Sharing out the kinetic energy in H₈⁷⁺ as a piece of the diamond lattice

Nuclei 1–8, each of charge 1, are fixed at (0,3,1), (1,0,2), (1,2,0), (1,4,2), (2,1,1), (2,3,3), (3,2,2) and (4,3,1), in units of 1/√3. An electron in ℝ³, at distances r₁, …, r₈ from them, has H = −½Δ − 1/r₁ − … − 1/r₈ in atomic units. How well do fragments of fewer than 8 nuclei bound its ground energy E from below?

Bounds are rounded outwards (lower ones down, upper ones up). Gaps, and the percentages of them closed, come from the printed bounds.

The point group C₂ makes the sites within {1,4}, {2,8}, {3,6} and {5,7} equivalent. The distances are
site | to 1 | to 2 | to 3 | to 4 | to 5 | to 6 | to 7 | to 8
1 | 0 | 1.91 | 1 | 1 | 1.63 | 1.63 | 1.91 | 2.31
2 | 1.91 | 0 | 1.63 | 2.31 | 1 | 1.91 | 1.63 | 2.52
3 | 1 | 1.63 | 0 | 1.63 | 1 | 1.91 | 1.63 | 1.91
5 | 1.63 | 1 | 1 | 1.91 | 0 | 1.63 | 1 | 1.63

If H is an average of Hamiltonians with charges on fewer sites, E is at least the average of their ground energies, since H's ground state is a trial state for each of these fragments. If each fragment's weight is shared among its images under C₂, it's enough to match the total charges 2 on {1,4}, 2 on {2,8}, 2 on {3,6} and 2 on {5,7}. Single atoms do best with charge 8 each and the weights 1/4, 1/4, 1/4 and 1/4, which gives E ≥ −32. For more sites, a search with linear programs picks weights, and charges in steps of 0.5. Beyond pairs it skips some sets of sites, favouring the most spread out. Pairs are certified in spheroidal coordinates, larger fragments by Birman–Schwinger.

With nearest-neighbour pairs:
−½Δ − 4/r₁ − 4/r₃ (sites 1 apart) ≥ −12.74, weight 1/2
−½Δ − 4/r₂ − 4/r₅ (sites 1 apart) ≥ −12.74, weight 1/2
The charges add up: (1/2)(4) = 2 on {1,4}; (1/2)(4) = 2 on {2,8}; (1/2)(4) = 2 on {3,6}; (1/2)(4) = 2 on {5,7}. So E ≥ −(1/2)(12.74) − (1/2)(12.74) ≥ −12.74.

With all pairs:
−½Δ − 4/r₁ − 4/r₇ (sites 1.91 apart) ≥ −10.15, weight 1/2
−½Δ − 4/r₂ − 4/r₈ (sites 2.52 apart) ≥ −9.60, weight 1/4
−½Δ − 4/r₃ − 4/r₆ (sites 1.91 apart) ≥ −10.15, weight 1/4
The charges add up: (1/2)(4) = 2 on {1,4}; (1/4)(8) = 2 on {2,8}; (1/4)(8) = 2 on {3,6}; (1/2)(4) = 2 on {5,7}. So E ≥ −(1/2)(10.15) − (1/4)(9.60) − (1/4)(10.15) ≥ −10.02.

With triples:
−½Δ − 2.5/r₁ − 2.5/r₂ − 2.5/r₇ (sites 1.91, 1.91, 1.63 apart) ≥ −6.38, weight 2/5
−½Δ − 3/r₁ − 3/r₂ − 3/r₇ ≥ −8.27, weight 1/9
−½Δ − 3/r₁ − 3/r₅ − 3/r₆ (sites 1.63, 1.63, 1.63 apart) ≥ −8.71, weight 2/9
−½Δ − 2.5/r₂ − 2.5/r₃ − 2.5/r₆ (sites 1.63, 1.91, 1.91 apart) ≥ −6.38, weight 4/15
The charges add up: (2/5)(2.5) + (1/9)(3) + (2/9)(3) = 2 on {1,4}; (2/5)(2.5) + (1/9)(3) + (4/15)(2.5) = 2 on {2,8}; (2/9)(3) + (4/15)(5) = 2 on {3,6}; (2/5)(2.5) + (1/9)(3) + (2/9)(3) = 2 on {5,7}. So E ≥ −(2/5)(6.38) − (1/9)(8.27) − (2/9)(8.71) − (4/15)(6.38) ≥ −7.11.

With quadruples:
−½Δ − 2/r₁ − 2/r₅ − 2/r₆ − 2/r₈ (sites 1.63, 1.63, 2.31, 1.63, 1.63, 1.63 apart) ≥ −6.32, weight 1
Its images average to H, so E ≥ −6.32.

All 8 nuclei together, with 9 Sturmian shells each, give −6.0440 ≤ E ≤ −6.0351 in 1.6 s. Gaps are measured from −6.0351.
fragments | site sets tried | lower | gap/(−E) | previous gap closed | added time
atoms | 4 | −32 | 430% | – | –
nearest-neighbour pairs | 5 | −12.74 | 111% | 74% | 0.1 s
all pairs | 16 | −10.02 | 66% | 41% | 0.5 s
triples | 16 | −7.11 | 18% | 73% | 25 s
quadruples | 14 | −6.32 | 4.7% | 73% | 17 s

By weight, the chosen pairs are 2.06 apart, against 1.60 over all 28 pairs. Searching again without one pair and its equivalents takes −10.02 to −10.17 for {1,7}, −10.15 for {2,8} and −10.15 for {3,6}. The pair bound lets each fragment choose its own state, with these uncertified moments:
state | ⟨−½Δ⟩ | ⟨1/r⟩ at 1,4 | ⟨1/r⟩ at 2,8 | ⟨1/r⟩ at 3,6 | ⟨1/r⟩ at 5,7
{1,7}, charges 4, 4 | 7.73 | 2.23 | – | – | 2.23
{2,8}, charges 4, 4 | 7.95 | – | 2.19 | – | –
{3,6}, charges 4, 4 | 7.73 | – | – | 2.23 | –
all 8 | 1.3 | 0.836 | 0.720 | 0.951 | 1.14
On average they pay 7.79 of kinetic energy for 17.8 of attraction, where the real state pays 1.3 for 7.3.

The nuclei repel by at least 19.04, so the −12.74 from nearest-neighbour pairs, unlike the atoms' bound, puts this geometry above −0.5, the energy of hydrogen and 7 distant bare nuclei.